The monomer–dimer gas on the sodalite net

The infinite sodalite net has sites A to F in each cell (r₁,r₂,r₃). The bonds are A–B, A–C, A–D(1,0,0), A–E(0,0,−1), B–C(0,1,0), B–D, B–F(0,0,−1), C–E, C–F(1,0,0), D–E(0,1,0), D–F, E–F and their translates, where a bare letter means cell 0. Dimers cover bonds, no two sharing a site, with activity z = 1. Bound the pressure p = lim (ln Z)/N per site.

Bounds are rounded outwards (lower ones down, upper ones up). Gaps and percentages come from the printed numbers.

By Heilmann–Lieb the matching polynomial's roots are real, with squares x ≤ 4(4 − 1) = 12. So p is the mean of g(x) = ½ ln(1 + x), whose derivatives alternate in sign. By Godsil, ⟨xᵏ⟩ counts closed walks of length 2k on the tree of self-avoiding paths.

From any site, the paths of 1, 2, … steps number 4, 12, 36, 104, 304, and the closed walks of 2, 4, … steps 4, 4² + 4×3 = 28, 4³ + 2×4×12 + 4×3² + 36 = 232, then 2088 and 19744.
With three rings of 4 bonds per cell, the mean first departs from that on the tree of all non-reversing paths at k = 4: 2092 − 8×3/6 = 2088.

For k = 0, 1, …, the moments mₖ = ⟨xᵏ⟩ begin 1, 4, 28, 232, 2088, 19744, 192968, 1931248. The means of (12 − x)xᵏ begin 8, 20, 104, 696, 5312, 43960.

A Gauss, Radau or Lobatto rule replaces the spectrum by a few weighted nodes with the same moments up to order K, fixing none, one or both ends of x's range as nodes. The others are the roots of a polynomial that is orthogonal under the weight which vanishes at those ends. The rule integrates a Hermite interpolant of g, whose remainder has one sign, so rules with a node at 0 give lower bounds and the others upper bounds.
K = 1: Lobatto gives (2/3) g(0) + (1/3) g(12), so p ≥ 0.427.
   Gauss gives g(4), so p ≤ 0.805.
K = 2: Radau gives (3/7) g(0) + (4/7) g(7), so p ≥ 0.594.
   Radau gives (16/19) g(5/2) + (3/19) g(12) ≈ 0.5275 + 0.2025, so p ≤ 0.730.
K = 3: Lobatto gives (9/26) g(0) + (125/221) g(26/5) + (3/34) g(12) ≈ 0 + 0.516 + 0.113, so p ≥ 0.629.
   Gauss, from the roots of x² − 10x + 12, gives 0.6387 g(5 − √13) + 0.3613 g(5 + √13) ≈ 0.279 + 0.409, so p ≤ 0.688.
K = 4: Radau, from the roots of 9x² − 116x + 290, gives (39/145) g(0) + 0.48205 g((58 − √754)/9) + 0.2490 g((58 + √754)/9) ≈ 0 + 0.3567 + 0.2927, so p ≥ 0.649.
   Radau, from the roots of 27x² − 218x + 194, gives 0.5497 g(1.018) + 0.39709 g(7.0557) + (39/733) g(12) ≈ 0.1930 + 0.4142 + 0.0682, so p ≤ 0.676.
K = 5: Lobatto, from the roots of 97x² − 1058x + 2126, gives (742/3189) g(0) + 0.439423 g(2.65641) + 0.2940 g(8.251) + (173/5097) g(12) ≈ 0 + 0.2849 + 0.3270 + 0.0435, so p ≥ 0.655.
   Gauss, from the roots of 39x³ − 618x² + 2410x − 1384, gives 0.45256 g(0.6916) + 0.3671 g(5.107) + 0.18038 g(10.05) ≈ 0.119 + 0.332 + 0.217, so p ≤ 0.668.
K = 6: Radau, from the roots of 346x³ − 6491x² + 34376x − 44766, gives 0.1952 g(0) + 0.380794 g(1.93846) + 0.288143 g(6.41145) + 0.1358695 g(10.41021) ≈ 0 + 0.205226 + 0.288579 + 0.165388, so p ≥ 0.6591.
   Radau, from the roots of 1484x³ − 20491x² + 67282x − 30930, gives 0.4024 g(0.5473) + 0.35002 g(4.2053) + 0.22517 g(9.0553) + 0.02240 g(12) ≈ 0.08783 + 0.28871 + 0.25986 + 0.02873, so p ≤ 0.6652.

Gaps are relative to the last row's midpoint, p ≈ 0.662, and some odd K are skipped.
K | p ≥ | p ≤ | gap/p
6 | 0.6591 | 0.6652 | 0.92%
7 | 0.6604 | 0.6634 | 0.45%
8 | 0.6613 | 0.6628 | 0.23%
10 | 0.66184 | 0.66223 | 0.059%
12 | 0.66197 | 0.66208 | 0.017%
14 | 0.662013 | 0.662041 | 0.0042%
16 | 0.6620226 | 0.6620304 | 0.0012%
These rules and 16 exact moments took 2 s. The Mayer series begins 2 − 7 + 116/3 − 261 ≈ −227.3, with growing terms. At K = 8, knowing only x ≤ 24 gives p ≤ 0.6632, and having no ceiling p ≤ 0.6634, which multiply the gap by 1.3 and 1.4.

The covered share of the sites is ρ = ⟨zx/(1 + zx)⟩. Its derivatives in x alternate too, and the rules without the top node are Padé approximants. These are the first few.
ρ ≤ 4z/(1 + 4z) = 0.8000
ρ ≥ 4z/(1 + 7z) = 0.5000
ρ ≤ (4z + 12z²)/(1 + 10z + 12z²) ≤ 0.6957
ρ ≥ (36z + 212z²)/(9 + 116z + 290z²) ≥ 0.5975
ρ ≤ (156z + 1380z² + 1384z³)/(39 + 618z + 2410z² + 1384z³) ≤ 0.6561
K = 16 gives 0.636153 ≤ ρ ≤ 0.636229. The Bethe approximation, which ignores rings, gives p ≈ 0.66136, and that lies 0.10% of p below the lower bound. As z → ∞, the upper rule for ½⟨ln x⟩ puts the entropy of close-packed dimers at most 0.3272 per site, where the Brègman–Kahn–Lovász bound ln(4!)/8 is 0.3973.